The spectral gap from a supersymmetric partner

(a) On the line let W = x³/2 + (3/2)x|x| − x/2 and H₋ = −d²/dx² + W² − W′. Its gap Δ is the slowest relaxation rate of the diffusion dX = −2W(X)dt + √2·dB. Bound Δ.
(b) As in (a), with W = x³ + (3/2)x|x| − x/2.
(c) As in (a), with W = 2x³ + (3/2)x|x| − x/2.

Bounds are rounded outwards (lower ones down, upper ones up). Percentages come from the rounded numbers as printed.

(a) With Q = d/dx + W, H₋ = Q†Q annihilates the normalizable exp(−∫W). QQ† has the same spectrum without that zero, so Δ is the lowest level of H = QQ† = −d²/dx² + V, with V = W² + W′. V and its ground state are even, so only x > 0 is written. For x > 0, V = x⁶/4 + 3x⁵/2 + 7x⁴/4 − 3x³/2 + 7x²/4 + 3x − 1/2.

The Bakry–Émery bound Δ ≥ inf 2W′ says nothing, as 2W′ = 3x² + 6x − 1 gets down to about −1.0.

For real w(x), integrating ‖ψ′ + wψ‖² by parts gives H = A†A + U, with A = d/dx + w and U = V + w′ − w² (w(0) = 0 leaves no boundary term). As A†A ≥ 0, Δ ≥ inf U, and a number lies under U if the difference can be written with no negative term.

With w = ax, U = x⁶/4 + 3x⁵/2 + 7x⁴/4 − 3x³/2 + (7/4 − a²)x² + 3x + a − 1/2, and inf U is largest near a = 2.51. For w = 62x/25,
  w′ = 62/25 and w² = 3844x²/625
  U = x⁶/4 + 3x⁵/2 + 7x⁴/4 − 3x³/2 − 11001x²/2500 + 3x + 99/50
  U − 99/50 = x(x − 4/5)²(x³/4 + 19x²/10 + 463x/100 + 75/16) + 9x³/2000 + 341x²/2500 ≥ 0
so Δ ≥ 99/50 = 1.98.

With w = kx³ + bx² + ax, U = (1/4 − k²)x⁶ + (3/2 − 2bk)x⁵ + (−2ak − b² + 7/4)x⁴ − (2ab + 3/2)x³ + (−a² + 3k + 7/4)x² + (2b + 3)x + a − 1/2, and inf U is largest near a = 2.68, b = −0.770 and k = 0.500. For w = x³/2 − 5x²/6 + 8x/3,
  w′ = 3x²/2 − 5x/3 + 8/3 and w² = x⁶/4 − 5x⁵/6 + 121x⁴/36 − 40x³/9 + 64x²/9
  U = 7x⁵/3 − 29x⁴/18 + 53x³/18 − 139x²/36 + 4x/3 + 13/6
  U − 13/6 = x(x − 1/2)²(7x²/3 + 13x/18 + 21/64) + (529/192)x(x − 31/46)² ≥ 0
so Δ ≥ 13/6 > 2.166.

No orthogonality is needed for an upper bound on the partner. The state ψ = e^(−a²x²/2) has ⟨xⁿ⁺²⟩/⟨xⁿ⟩ = (n + 1)/(2a²) and ⟨x⟩ = 1/(√π·a), and kinetic energy a²/2. So ⟨H⟩ = a²/2 + 15/(32a⁶) + 3/(√π·a⁵) + 21/(16a⁴) − 3/(2√π·a³) + 7/(8a²) + 3/(√π·a) − 1/2, which has a minimum near a = 1.64, and a = 5/3 gives Δ ≤ 25/18 + 2187/100000 + 729/(3125√π) + 1701/10000 − 81/(250√π) + 63/200 + 9/(5√π) − 1/2 < 2.361.

So 2.166 ≤ Δ ≤ 2.361, a gap of 8.3% of Δ itself. Numerically (uncertified) Δ ≈ 2.3487. On the same scale the lower bounds 1.980 and 2.166 miss it by 16% and 7.8%, and the upper by 0.52%.

(b) For x > 0, V = x⁶ + 3x⁵ + 5x⁴/4 − 3x³/2 + 13x²/4 + 3x − 1/2.

The Bakry–Émery bound Δ ≥ inf 2W′ says nothing, as 2W′ = 6x² + 6x − 1 gets down to about −1.0.

With w = ax, U = x⁶ + 3x⁵ + 5x⁴/4 − 3x³/2 + (13/4 − a²)x² + 3x + a − 1/2, and inf U is largest near a = 2.89. For w = 23x/8,
  w′ = 23/8 and w² = 529x²/64
  U = x⁶ + 3x⁵ + 5x⁴/4 − 3x³/2 − 321x²/64 + 3x + 19/8
  U − 59/25 = x(x − 7/10)²(x³ + 22x²/5 + 173x/25 + 754/125) + 307x²/8000 + 277x/6250 + 3/200 ≥ 0
so Δ ≥ 59/25 = 2.36.

With w = kx³ + bx² + ax, U = (1 − k²)x⁶ + (3 − 2bk)x⁵ + (−2ak − b² + 5/4)x⁴ − (2ab + 3/2)x³ + (−a² + 3k + 13/4)x² + (2b + 3)x + a − 1/2, and inf U is largest near a = 3.11, b = −0.997 and k = 1.00. For w = x³ − 9x²/10 + 31x/10,
  w′ = 3x² − 9x/5 + 31/10 and w² = x⁶ − 9x⁵/5 + 701x⁴/100 − 279x³/50 + 961x²/100
  U = 24x⁵/5 − 144x⁴/25 + 102x³/25 − 84x²/25 + 6x/5 + 13/5
  U − 13/5 = (24/5)x³(x − 3/5)² + (294/125)x(x − 5/7)² ≥ 0
so Δ ≥ 13/5 = 2.6.

The state ψ = e^(−a²x²/2) has ⟨xⁿ⁺²⟩/⟨xⁿ⟩ = (n + 1)/(2a²) and ⟨x⟩ = 1/(√π·a), and kinetic energy a²/2. So ⟨H⟩ = a²/2 + 15/(8a⁶) + 6/(√π·a⁵) + 15/(16a⁴) − 3/(2√π·a³) + 13/(8a²) + 3/(√π·a) − 1/2, which has a minimum near a = 1.78, and a = 7/4 gives Δ ≤ 49/32 + 7680/117649 + 6144/(16807√π) + 240/2401 − 96/(343√π) + 26/49 + 12/(7√π) − 1/2 < 2.743.

So 2.600 ≤ Δ ≤ 2.743, a gap of 5.2% of Δ itself. Numerically (uncertified) Δ ≈ 2.7249. On the same scale the lower bounds 2.360 and 2.600 miss it by 13% and 4.6%, and the upper by 0.66%.

(c) For x > 0, V = 4x⁶ + 6x⁵ + x⁴/4 − 3x³/2 + 25x²/4 + 3x − 1/2.

The Bakry–Émery bound Δ ≥ inf 2W′ says nothing, as 2W′ = 12x² + 6x − 1 gets down to about −1.0.

With w = ax, U = 4x⁶ + 6x⁵ + x⁴/4 − 3x³/2 + (25/4 − a²)x² + 3x + a − 1/2, and inf U is largest near a = 3.50. For w = 69x/20,
  w′ = 69/20 and w² = 4761x²/400
  U = 4x⁶ + 6x⁵ + x⁴/4 − 3x³/2 − 2261x²/400 + 3x + 59/20
  U − 59/20 = x(x − 3/5)²(4x³ + 54x²/5 + 1177x/100 + 25/3) + 151x³/375 + 1103x²/10000 ≥ 0
so Δ ≥ 59/20 = 2.95.

The state ψ = e^(−a²x²/2) has ⟨xⁿ⁺²⟩/⟨xⁿ⟩ = (n + 1)/(2a²) and ⟨x⟩ = 1/(√π·a), and kinetic energy a²/2. So ⟨H⟩ = a²/2 + 15/(2a⁶) + 12/(√π·a⁵) + 3/(16a⁴) − 3/(2√π·a³) + 25/(8a²) + 3/(√π·a) − 1/2, which has a minimum near a = 1.99, and a = 2 gives Δ ≤ 2 + 15/128 + 3/(8√π) + 3/256 − 3/(16√π) + 25/32 + 3/(2√π) − 1/2 < 3.363.

So 2.950 ≤ Δ ≤ 3.363, a gap of 12% of Δ itself. Numerically (uncertified) Δ ≈ 3.3392. On the same scale the lower bound misses it by 12%, and the upper by 0.71%.